Lowest level of a quantum-well structure with 250 meV barriers

In this cross-section the outer rectangles reach to infinity. The inner columns are 4, 6 and 8 nm wide, and the inner rows, from the top, 5 and 6 nm high.

  1    2    3    4    5
  6   [7]   8   [9] [10]
 11  [12] [13] [14]  15
 16  [17]  18   19   20

Brackets mark the well material, with V = 0 and effective mass m = 0.045. Elsewhere V = 250 meV and m = 0.08. Bound the lowest level E of −∇·c∇ + V in the plane, where c = (38.1/m) meV·nm², and its binding energy below the continuum of the quantum wells. Then bound the probabilities of some well-occupied rectangles.

Bounds, including those on the binding energy and probabilities, are rounded outwards (lower ones down, upper ones up). Gaps, binding energies and the probabilities' ranges come from the printed bounds.

In meV and nm, c = 846.7 in the well and 476.3 outside. Motion along any one column or row costs at least that line's one-dimensional lowest level ε.

line | well widths | ε ≥
column 1, 6, 11, 16 | no well | 250
column 2, 7, 12, 17 | unbounded | 0
column 3, 8, 13, 18 | 6 nm | 71.3
column 4, 9, 14, 19 | 11 nm | 33.2
column 5, 10, 15, 20 | 5 nm | 86.6
row 1, 2, 3, 4, 5 | no well | 250
row 6, 7, 8, 9, 10 | 4 nm and unbounded | 0
row 11, 12, 13, 14, 15 | 18 nm | 15.9
row 16, 17, 18, 19, 20 | 4 nm | 107.4

The outermost lines put the continuum's edge between 86.681 and 86.682. With ε as the potential along the other axis, and the smaller c throughout, the adiabatic bound is E ≥ 51.5 by columns and 30.9 by rows. Hard walls around an 8×11 nm rectangle give E ≤ 846.7×185π²/7744 ≤ 199.7, too high to show binding.

Hersch's method gives each shared border its own number p, and adds p∫ψ² over that border to the energy on one side and −p∫ψ² on the other, which changes nothing in total. Each rectangle then separates into intervals with these Robin coefficients at their ends (c∂ψ/∂n + pψ = 0), and E is at least the lowest rectangle's level. The table gives each interval's two coefficients and its ground state, with rounded constants and coordinates measured within the rectangle, and adds up the exact levels, each rounded down.

rectangle | x ends: ground state | y ends: ground state | level ≥
1 | (open, −190): exp(0.399x) | (−230, open): exp(−0.483y) | 250 − 75.9 − 111.1 = 63.0
2 | (190, 180): cos(0.391x − 0.80) | (−350, open): exp(−0.735y) | 250 + 72.8 − 257.3 = 65.5
3 | (−180, −240): cosh(0.517x − 0.93) | (−170, open): exp(−0.357y) | 250 − 127.4 − 60.7 = 61.9
4 | (240, 50): sin(0.207x + 0.39) | (−315, open): exp(−0.661y) | 250 + 20.3 − 208.4 = 61.9
5 | (−50, open): exp(−0.105x) | (−295, open): exp(−0.619y) | 250 − 5.3 − 182.8 = 61.9
6 | (open, −305): exp(0.640x) | (−50, 230): sin(0.123(5−y) + 0.25) | 250 − 195.4 + 7.1 = 61.7
7 | (305, 125): cos(0.320x − 0.85) | (−170, 350): sinh(0.174(5−y) + 0.45) | 86.4 − 25.7 = 60.7
8 | (−125, −200): cosh(0.438x − 0.69) | (−215, 170): cosh(0.453(5−y) + 1.1) | 250 − 91.4 − 97.6 = 61.0
9 | (200, 115): cos(0.190x − 0.89) | (−25, 315): sin(0.189(5−y) + 0.47) | 30.4 + 30.2 = 60.6
10 | (−115, open): exp(−0.136x) | (190, 295): cos(0.300y − 0.64) | −15.7 + 76.3 = 60.6
11 | (open, −310): exp(0.651x) | (50, 50): cos(0.178y − 0.53) | 250 − 201.8 + 15.0 = 63.2
12 | (310, −85): sin(0.148x + 0.38) | (130, 170): cos(0.223y − 0.60) | 18.4 + 42.0 = 60.4
13 | (85, −60): sinh(0.0455x + 0.49) | (270, 215): cos(0.270y − 0.87) | −1.8 + 61.8 = 60.0
14 | (60, 230): sin(0.174(8−x) + 0.57) | (315, 25): sin(0.203y + 0.50) | 25.5 + 34.8 = 60.3
15 | (−230, open): exp(−0.483x) | (130, −190): cosh(0.400y + 0.83) | 250 − 111.1 − 76.3 = 62.6
16 | (open, −295): exp(0.619x) | (open, −50): exp(0.105y) | 250 − 182.8 − 5.3 = 61.9
17 | (295, 105): cos(0.308x − 0.85) | (open, −130): exp(0.154y) | 80.1 − 20.0 = 60.1
18 | (−105, −50): cosh(0.266(6−x) − 0.42) | (open, −270): exp(0.567y) | 250 − 33.8 − 153.1 = 63.1
19 | (50, 270): sin(0.210(8−x) + 0.35) | (open, −315): exp(0.661y) | 250 + 20.9 − 208.4 = 62.5
20 | (−270, open): exp(−0.567x) | (open, −130): exp(0.273y) | 250 − 153.1 − 35.5 = 61.4

Hence E ≥ 60.0, set by rectangle 13. Subdividing tightens this. Each row below uses the optimal p on its grid for the lower bound, and Rayleigh–Ritz with piecewise biquadratic functions for the upper one. Those end in exponential tails.

parts per inner side | per open side | numbers p | lower | upper | gap/binding | time
1 | 1 | 31 | 60.59 | 69.26 | 37% | 8 ms
2 | 2 | 142 | 62.28 | 63.65 | 5.8% | 30 ms
4 | 4 | 604 | 62.84 | 63.10 | 1.1% | 60 ms
8 | 8 | 2488 | 63.009 | 63.075 | 0.28% | 0.3 s
16 | 17 | 10676 | 63.055 | 63.072 | 0.072% | 1.6 s

It binds by 23.609 to 23.627 meV (the table divides by the first), where the adiabatic bound allows 35.2 and the certificate 26.7.

Add a potential ±v where the ground state has probability P. As a trial state it gives E(±v) ≤ E ± vP, so with E ≤ 63.072, Hersch's lower bounds on E(+v) and E(−v) confine P.

place | v | E(+v) ≥ | E(−v) ≥ | proved range of P | best trial state
14 | 5 | 64.733 | 61.192 | 33.2% to 37.6% | 35.4%
9 | 5 | 64.200 | 61.734 | 22.5% to 26.8% | 24.7%
13 | 5 | 63.839 | 62.097 | 15.3% to 19.5% | 17.4%
10 | 5 | 63.321 | 62.648 | 4.9% to 8.5% | 6.7%
the barrier | 5 | 63.491 | 62.518 | 8.3% to 11.1% | 9.8%